Casimir inequalities for a spin-(1, 2, 1, ½) Heisenberg strip with four sites, three triangles and three pentagons per cell

Each cell n ∈ ℤ has spins aₙ, bₙ, cₙ and dₙ of lengths 1, 2, 1 and ½ (ħ = 1), and

H = Σₙ [aₙ·bₙ + bₙ·cₙ + aₙ·cₙ + aₙ·dₙ + dₙ·cₙ₊₁ + bₙ·aₙ₊₁ + cₙ·bₙ₊₁ + cₙ·aₙ₊₁].

Bound the ground-state energy per cell, e, in exact rationals by adding angular momenta.

Bounds are rounded outwards (lower ones down, upper ones up), but a fraction's decimal after ≈ is rounded to the nearest. The gap and percentages come from the printed bounds, and the one after “at most” is rounded up.

Averaged over n, let x = ⟨aₙ·bₙ + bₙ·cₙ⟩/2, y = ⟨aₙ·cₙ⟩, z = ⟨aₙ·dₙ + dₙ·cₙ₊₁⟩/2, u = ⟨bₙ·aₙ₊₁ + cₙ·bₙ₊₁⟩/2 and v = ⟨cₙ·aₙ₊₁⟩, so that e = 2x + y + 2z + 2u + v. A block here is two groups of spins, with one coupling inside each and one between them. The pairs in a group of total length A add up to [A(A + 1) − Σs(s + 1)]/2, and groups of lengths A ≥ B have a scalar product in [−B(A + 1), AB]. A block's lowest level, averaged over its images under the lattice's symmetries, is a linear inequality on the means, and a linear program combines these.

Single bonds give x ≥ −3, y ≥ −2, z ≥ −1, u ≥ −3 and v ≥ −2, so e ≥ −6 − 2 − 2 − 6 − 2 = −18.

Blocks of three spins:
- With a₁ + c₁ of length 0, 1 or 2, 2 b₁·(a₁ + c₁) + 3 a₁·c₁ is at least 0 − 6 = −6, −6 − 3 = −9 or −12 + 3 = −9, so 4x + 3y ≥ −9 (the last optimum had −18).
- c₁·(b₁ + b₂) ≥ −1×(4 + 1), so x + u ≥ −5 (was −6).
- With b₁ + c₁ of length 1, 2 or 3, 2 a₂·(b₁ + c₁) + b₁·c₁ is at least −4 − 3 = −7, −6 − 1 = −7 or −8 + 2 = −6, so x + 2u + 2v ≥ −7 (was −13).
- d₁·(a₁ + c₂) ≥ −½×(2 + 1), so z ≥ −3/4 (was −1).
- a₂·(b₁ + d₂) ≥ −1×(5/2 + 1), so z + u ≥ −7/2 (was −4).
Then e = (1/3)(4x + 3y) + (1/6)(x + u) + (1/2)(x + 2u + 2v) + (7/6)z + (5/6)(z + u) ≥ −3 − 5/6 − 7/2 − 7/8 − 35/12 = −89/8 = −11.125. An optimal point is x = −9/4, y = 0, z = −3/4, u = −11/4, v = 3/8.

Blocks of up to four spins:
- With a₁ + c₁ of length 0, 1 or 2, b₁·(a₁ + c₁) + 3 a₁·c₁ is at least 0 − 6 = −6, −3 − 3 = −6 or −6 + 3 = −3, so 2x + 3y ≥ −6.
- With c₁ + a₂ of length 0, 1 or 2, 2 (b₁ + b₂)·(c₁ + a₂) + 5 c₁·a₂ is at least 0 − 10 = −10, −10 − 5 = −15 or −20 + 5 = −15, so 4x + 4u + 5v ≥ −15 (was −145/8).
Then e = (4/15)(4x + 3y) + (1/15)(2x + 3y) + (1/5)(4x + 4u + 5v) + (4/5)z + (6/5)(z + u) ≥ −12/5 − 2/5 − 3 − 3/5 − 21/5 = −53/5 = −10.6. An optimal point is x = −3/2, y = −1, z = −3/4, u = −11/4, v = 2/5. Such blocks of five or six gain nothing in x, y, z, u and v alone.

Bring in the uncoupled p = ⟨bₙ·bₙ₊₁⟩ and q = ⟨aₙ·bₙ₊₁ + bₙ·cₙ₊₁⟩/2, which must cancel in the end:
- With a₁ + b₁ + b₂ of length 0, 1, 2, 3, 4 or 5, 4 c₁·(a₁ + b₁ + b₂) + a₁·b₁ + a₁·b₂ + b₁·b₂ is at least −7, −14, −16, −17, −17 or −16, so 5x + 4y + 4u + p + q ≥ −17.
- Of the 15 choices of length for b₁ + b₂ and c₁ + a₂, 4 (b₁ + b₂)·(c₁ + a₂) + b₁·b₂ + 10 c₁·a₂ is least at (0, 0), (3, 1), (4, 1) and (4, 2), the first giving 0 − 6 − 20 = −26, so 8x + 8u + 10v + p ≥ −26.
- With c₁ + b₂ of length 1, 2 or 3, −b₁·(c₁ + b₂) + c₁·b₂ is at least −2 − 3 = −5, −4 − 1 = −5 or −6 + 2 = −4, so −x + u − p ≥ −5.
- With a₁ + b₁ of length 1, 2 or 3, −b₂·(a₁ + b₁) + a₁·b₁ is at least −2 − 3 = −5, −4 − 1 = −5 or −6 + 2 = −4, so x − p − q ≥ −5.
- With a₁ + b₂ of length 1, 2 or 3, 3 c₁·(a₁ + b₂) + a₁·b₂ is at least −6 − 3 = −9, −9 − 1 = −10 or −12 + 2 = −10, so 3y + 3u + q ≥ −10.
Then e = (19/100)(5x + 4y + 4u + p + q) + (1/10)(8x + 8u + 10v + p) + (1/50)(−x + u − p) + (27/100)(x − p − q) + (2/25)(3y + 3u + q) + (91/50)z + (9/50)(z + u) ≥ −323/100 − 13/5 − 1/10 − 27/20 − 4/5 − 273/200 − 63/100 = −403/40 = −10.075. An optimal point is x = −3/2, y = −1/2, z = −3/4, u = −11/4, v = 17/40, p = 15/4, q = −1/4.

All two-group blocks of up to six among seven consecutive spins (ordered a₁, b₁, c₁, d₁, a₂, …), with 15 unknowns, give e ≥ −9.4919 from 15 inequalities, a separate certificate that is not printed. The uncoupled p and q were picked with hindsight, by trying subsets of the means in this program's certificate.

From above, take products of blocks in which two groups at full length are coupled to their least total spin. The projection theorem gives the moments, and a bond between blocks has their product. Periods of 1 and 2 cells were searched.
- Single spins, repeated every cell: point a₁, c₁ up and b₁, d₁ down. Then x = −2, y = 1, z = −1/2, u = −2 and v = 1, so e ≤ −7.
- Pairs: nothing lower was found.
- Up to four spins, repeated every two cells: couple a₁ + c₂ (spin 2) with d₁ to total spin 3/2, pointing up, so that, for example, ⟨a₁·d₁⟩ = −3/4, ⟨aᶻ₁⟩ = 9/10 and ⟨dᶻ₁⟩ = −3/10; couple b₁ + b₂ (spin 4) with c₁ + a₂ (spin 2) to total spin 2, pointing down, so that, for example, ⟨b₁·c₁⟩ = −5/2, ⟨bᶻ₁⟩ = −5/3 and ⟨cᶻ₁⟩ = 2/3; point d₂ down. Then x = (−2×3/2 − 2×5/2)/4 = −2, y = 3/5, z = (−2×3/4 − 2×1/3)/4 = −13/24, u = (−2×5/2 − 2×3/2)/4 = −2 and v = (1 + 81/100)/2 = 181/200, so e ≤ −4547/600 ≈ −7.5783.

Numerically, weighted clusters of 8 spins certify e ≥ −9.482 (0.2 s for the best cluster tried), and a matrix-product state of bond dimension 32 certifies e ≤ −8.769 (2 s). The gap between the rational bounds −9.4919 (from all two-group blocks) and −4547/600 is 1.91, about 22% of |e| ≈ 8.769. By the numerical bounds, the rational lower bound's own error is at most 38% of that gap.

The matrix-product state has x = −2.155, y = 0.700, z = −0.626, u = −2.406, v = 0.904, p = 3.414 and q = −1.325 (uncertified). Its excess over −403/40, which includes its own error, is the sum of each inequality's slack times its multiplier:

inequality | slack | multiplier | product
5x + 4y + 4u + p + q ≥ −17 | 1.490 | 19/100 | 0.283
8x + 8u + 10v + p ≥ −26 | 1.966 | 1/10 | 0.197
−x + u − p ≥ −5 | 1.335 | 1/50 | 0.027
x − p − q ≥ −5 | 0.756 | 27/100 | 0.204
3y + 3u + q ≥ −10 | 3.557 | 2/25 | 0.285
z ≥ −3/4 | 0.124 | 91/50 | 0.226
z + u ≥ −7/2 | 0.468 | 9/50 | 0.084

These products, from the rounded means, add up to 1.306.

With coupling J on the v bonds, e = 2x + y + 2z + 2u + Jv. Keep to coupled pairs. Other blocks then matter too:
- a₂·(b₁ + b₂ + d₂) ≥ −1×(9/2 + 1), so x + z + u ≥ −11/2.
- a₂·(b₁ + c₂ + d₂) ≥ −1×(7/2 + 1), so y + z + u ≥ −9/2.
- With c₁ + a₂ of length 0, 1 or 2, (b₁ + b₂)·(c₁ + a₂) + 5 c₁·a₂ is at least 0 − 10 = −10, −5 − 5 = −10 or −10 + 5 = −5, so 2x + 2u + 5v ≥ −10.

J | optimal x, y, z, u, v | e ≥
0 to 5/6 | −2, −1/3, −3/4, −11/4, 4/5 | −34/3 + (4/5)J
5/6 to 2 | −3/2, −1, −3/4, −11/4, 2/5 | −11 + (2/5)J
2 to 4 | −9/20, −17/10, −3/4, −41/20, −1 | −41/5 − J